Rydberg blockade on a 12-site fragment of the face-centred cubic lattice, at detuning Δ = 6

Among 12 atoms, the blockaded pairs are 1–3, 1–5, 1–6, 2–3, 2–4, 2–5, 3–5, 3–6, 4–5, 4–8, 4–9, 5–6, 5–9, 7–8, 7–10, 7–12, 8–9, 8–10, 8–11, 8–12, 9–11, 10–11, 10–12. No such pair may be doubly excited. In units of half the Rabi frequency, H = −Σ σˣᵢ − Δk on the allowed configurations, where k counts excited atoms and Δ = 6. Bound the lowest energy E₀.

Bounds, including those on Hψ/ψ, ⟨k⟩ and the cliques' levels, are rounded outwards (lower ones down, upper ones up). Widths come from the printed bounds.

Keeping the blockade only inside the cliques {1,3,5,6}, {2,4}, {7,8,10,12}, {9,11} enlarges the space, which can only lower the energy. Each clique is then a superatom whose drive grows as √size, with lowest level −(6 + √(36 + 4×4))/2 > −6.606 and −(6 + √(36 + 4×2))/2 > −6.317, so E₀ ≥ −2×6.606 − 2×6.317 = −25.846.

Off-diagonal elements are ≤ 0, so E₀ ≥ min Hψ/ψ for any ψ > 0 (Barta). The N(k) configurations with k excitations leave at most F(k) atoms free to be excited. Take ψ = 2.1ᵏ. Then Hψ/ψ (last column) is lowest for an excited set that leaves the most free:
k | N | such a set | its free atoms | F | −k/2.1 − 6k − 2.1F ≥
0 | 1 | {} | {1…12} | 12 | −25.2
1 | 12 | {1} | {2,4,7…12} | 8 | −23.28
2 | 43 | {1,2} | {7…12} | 6 | −25.56
3 | 48 | {1,2,9} | {7,10,12} | 3 | −25.73
4 | 16 | {1,2,7,9} | {} | 0 | −25.91
So this ψ gives E₀ ≥ −25.91. From above, ψ = 4.5ᵏ weights the rows by N×20.25ᵏ, mostly k = 3 (12.8%) and k = 4 (86.6%). The unrounded weights give ⟨k⟩ ≥ 3.860, so E₀ ≤ −(6 + 2/4.5)⟨k⟩ ≤ −24.87.

Now let ψ be any function of k. Barta gives E₀ ≥ −25.86 if every ratio r(k) = ψ(k+1)/ψ(k) has F(k)r(k) ≤ 25.86 − 6k − k/r(k−1). Rounding each down:
  r(0) = 25.86/12 → 2.155
  r(1) = (25.86 − 6 − 1/2.155)/8 → 2.424
  r(2) = (25.86 − 12 − 2/2.424)/6 → 2.172
  r(3) = (25.86 − 18 − 3/2.172)/3 → 2.159
and finally 25.86 − 24 − 4/2.159 ≈ 0.0073 ≥ 0. This is a tridiagonal eigenproblem with squared off-diagonals (k+1)F(k) = 12, 16, 18, 12. Rayleigh's upper bound replaces F(k) by its mean (k+1)N(k+1)/N(k), giving 12, 2²×43/12 ≈ 14.3, 3²×48/43 ≈ 10.0, 4²×16/48 ≈ 5.33.

Or each excited atom brings its own factor:
atoms | neighbours | factor | true occupation ≈
1, 6, 7, 12 | 1: {3,5,6} | 2.15 | 0.44
2, 11 | 2: {3,4,5} | 3.09 | 0.64
3, 10 | 3: {1,2,5,6} | 2.15 | 0.06
4, 9 | 4: {2,5,8,9} | 3.09 | 0.32
5, 8 | 5: {1,2,3,4,6,9} | 0.15 | <0.0001
Of the 120 configurations, none is worse than the first of these three:
  {1,2,9,10} excited, none free: −24 − 2/2.15 − 2/3.09 ≥ −25.578
  {1,2,7,9} excited, none free: −24 − 2/2.15 − 2/3.09 ≥ −25.578
  {1,2,7,11} excited, none free: −24 − 2/2.15 − 2/3.09 ≥ −25.578
So E₀ ≥ −25.578, against −25.91 with one factor.

Barta's and Rayleigh's bounds, each optimized separately, with parameters counted after symmetry and widths relative to the 1.2393 that driving provably gains below −24:
  ψ(k), from the two tridiagonal eigenvalues (4 parameters): [−25.8541, −24.8813], 78%
  a factor per excited atom (5 parameters): [−25.5759, −25.1851], 32%
  × a function of k (8 parameters): [−25.5638, −25.1854], 31%
  × a factor per free atom (12 parameters): [−25.2500, −25.2346], 1.2%
  × second-neighbour pair factors (17 parameters): [−25.2464, −25.2379], 0.69%
  eigenvector (all 120 configurations): [−25.2394, −25.2393]

Eigenvectors also give E₀ ≥ −24.2881 at Δ = 5.75 and −26.194 at 6.25. By concavity in Δ, the ground state's ⟨k⟩ lies between 4(25.2393 − 24.2881) = 3.8048 and 4(26.194 − 25.2393) = 3.8188. So a measurement finds one of the 16 maximum independent sets with probability ≥ ⟨k⟩ − 3 ≥ 0.8048 (numerically 0.83).